Pairing of 14 active spin-½ fermions in momentum shells of a periodic cube: quasi-spin bounds

The model keeps three levels at ε = 0, 1, 2 (in model units), with room for Ω = 1, 6, 12 time-reversed pairs. All 14 spin-½ fermions are paired (seniority 0). With p_j pairs in level j, and S₊ = Σ S_j₊ creating a pair in any state,
H = 2 p₂ + 4 p₃ − G S₊S₋, G = 0.05.
Bound the lowest energy E in this sector.

Bounds are rounded outwards (lower ones down, upper ones up), and the terms that go into them to the safe side. Gaps come from the printed numbers, unless stated otherwise.

The levels are quasi-spins 1/2, 3, 6, with S_j₊S_j₋ = p_j(Ω_j − p_j + 1). The Fermi sea p = (1, 6, 0) gives E ≤ 12 − 0.05·(1·1 + 6·1) = 11.65. The total quasi-spin is ≤ 19/2, so its Casimir gives S₊S₋ ≤ 7·13 = 91 and E ≥ 12 − 0.05·91 = 7.45. The state φ that attains 91 fills each level to 7/19, and has energy (7/19)·60 − 4.55 ≤ 17.5553.

Schur complement. The state φ draws 7 of 19 places without replacement, so its energy variance is (7·12/18)·[216/19 − (60/19)²] ≤ 6.51524. Orthogonal to φ the quasi-spin is ≤ 17/2, so S₊S₋ ≤ 6·12 and H ≥ 12 − 0.05·72 = 8.4. With φ's energy rounded down, the lower root of (17.55526 − E)(8.4 − E) = 6.51524 gives E ≥ 7.7364.

Barta. No off-diagonal element of H is positive, so E is at least the least local energy Hψ/ψ of any ψ > 0. With the amplitude Π x_j^p_j on each placement of the 7 pairs, Hψ/ψ = Σ 2ε_j p_j − G[7 + (Σ p_j/x_j)(Σ (Ω_j − p_j) x_j)]. For x = 1, 0.8, 0.14, the five lowest of the 14 fillings p and the highest are
(1, 6, 0): 12 − 0.05·(7 + 8.5·1.68) ≥ 10.9360
(1, 0, 6): 24 − 0.05·(7 + 43.85715·5.64) ≥ 11.2822
(0, 0, 7): 28 − 0.05·(7 + 50·6.5) ≥ 11.4000
(1, 5, 1): 14 − 0.05·(7 + 14.39286·2.34) ≥ 11.9660
(1, 1, 5): 22 − 0.05·(7 + 37.96429·4.98) ≥ 12.1968
(0, 4, 3): 20 − 0.05·(7 + 26.42858·3.86) ≥ 14.5492
So E ≥ 10.9360.

Two-level pieces. Write H as a sum of two pieces, each with one step of the spectrum and a share of G, so that E is at least the sum of their minima. With q pairs above level k, a piece is tridiagonal in q, for two quasi-spins that Perron–Frobenius makes maximal.
k | piece | quasi-spins | q | lowest ≥
1 | 2 q − 0.000005 S₊S₋ | 1/2, 9 | 6 to 7 | 11.99960
2 | 2 q − 0.049995 S₊S₋ | 7/2, 6 | 0 to 7 | −0.54573
Piece 1 has diagonal (11.999605, 13.99958) and off-diagonal −0.000005·(√84). Shifted by −11.99960, its pivots are 5.00×10⁻⁶, 2.0 > 0.
Piece 2 has diagonal (−0.349965, 0.80012, 2.150185, 3.70023, 5.450255, 7.40026, 9.550245, 11.90021) and off-diagonal −0.049995·(√84, √264, √450, 24, √600, √504, √294). Shifted by 0.54573, its pivots are 0.196, 0.273, 0.282, 0.256, 0.375, 3.94, 9.78, 12 > 0.
Summing both, E ≥ 11.4538.

Cauchy–Schwarz. Here the hole ordering S₊S₋ = S₋S₊ − 5 does better. With weights w = 0.015, 0.2233, 0.7617 of sum 1, S₋S₊ ≤ Σ S_j₋S_j₊/w_j, so H ≥ Σ f_j(p_j) + 0.25 with convex f_j:
f₁ = −(0.05/0.015)(p + 1)(1 − p), increments 3.3333
f₂ = 2 p − (0.05/0.2233)(p + 1)(6 − p), increments 1.1043, 1.5522, 2.0000, 2.4478, 2.8957, 3.3435
f₃ = 4 p − (0.05/0.7617)(p + 1)(12 − p), increments 3.3436, 3.4749, 3.6061, 3.7374, …, 4.7877
The 7 smallest increments end at 3.3435 (next: 3.3436) and give p = (1, 6, 0), so E ≥ 0 + 12 − 0.78772 + 0.25 ≥ 11.4622.

The projected BCS state (S₁₊ + 0.43 S₂₊ + 0.02 S₃₊)⁷|0⟩/7! has a squared norm of about 4.66×10⁻⁵, the t⁷ coefficient of (1 + t) (1 + 0.1849 t)⁶ (1 + 0.0004 t)¹². It has ⟨p⟩ ≈ 0.996, 5.86, 0.146 and, from unrounded values, Σ 2ε_j⟨p_j⟩ ≤ 12.301674 and ⟨S₊S₋⟩ ≥ 16.369141, so E ≤ 12.301674 − 0.05·16.369141 ≤ 11.48322. Barta's least and greatest local energies Hψ/ψ for a converged ψ > 0 (14 components, 10 ms) give 11.47671 ≤ E ≤ 11.47672, with ⟨p⟩ ≈ 0.995, 5.85, 0.155. That upper bound is a gain of 0.17328 on the sea, of which this projected state misses 3.8%.

The column G = 0.05 gives the gap from each lower bound above to 11.47672, as a share of that gain. The other two use their own gains, and retuned, unrounded bounds.
method | G = 0.0125 | G = 0.05 | G = 0.2 | time
Casimir | 15364% | 2324% | 98% | <1 ms
Schur | 21014% | 2159% | 64% | <1 ms
Barta | 507% | 312% | 8.4% | 20 ms
two-level pieces | 10% | 13% | 6.7% | 10 ms
Cauchy–Schwarz | 0.11% | 8.4% | 30% | 60 ms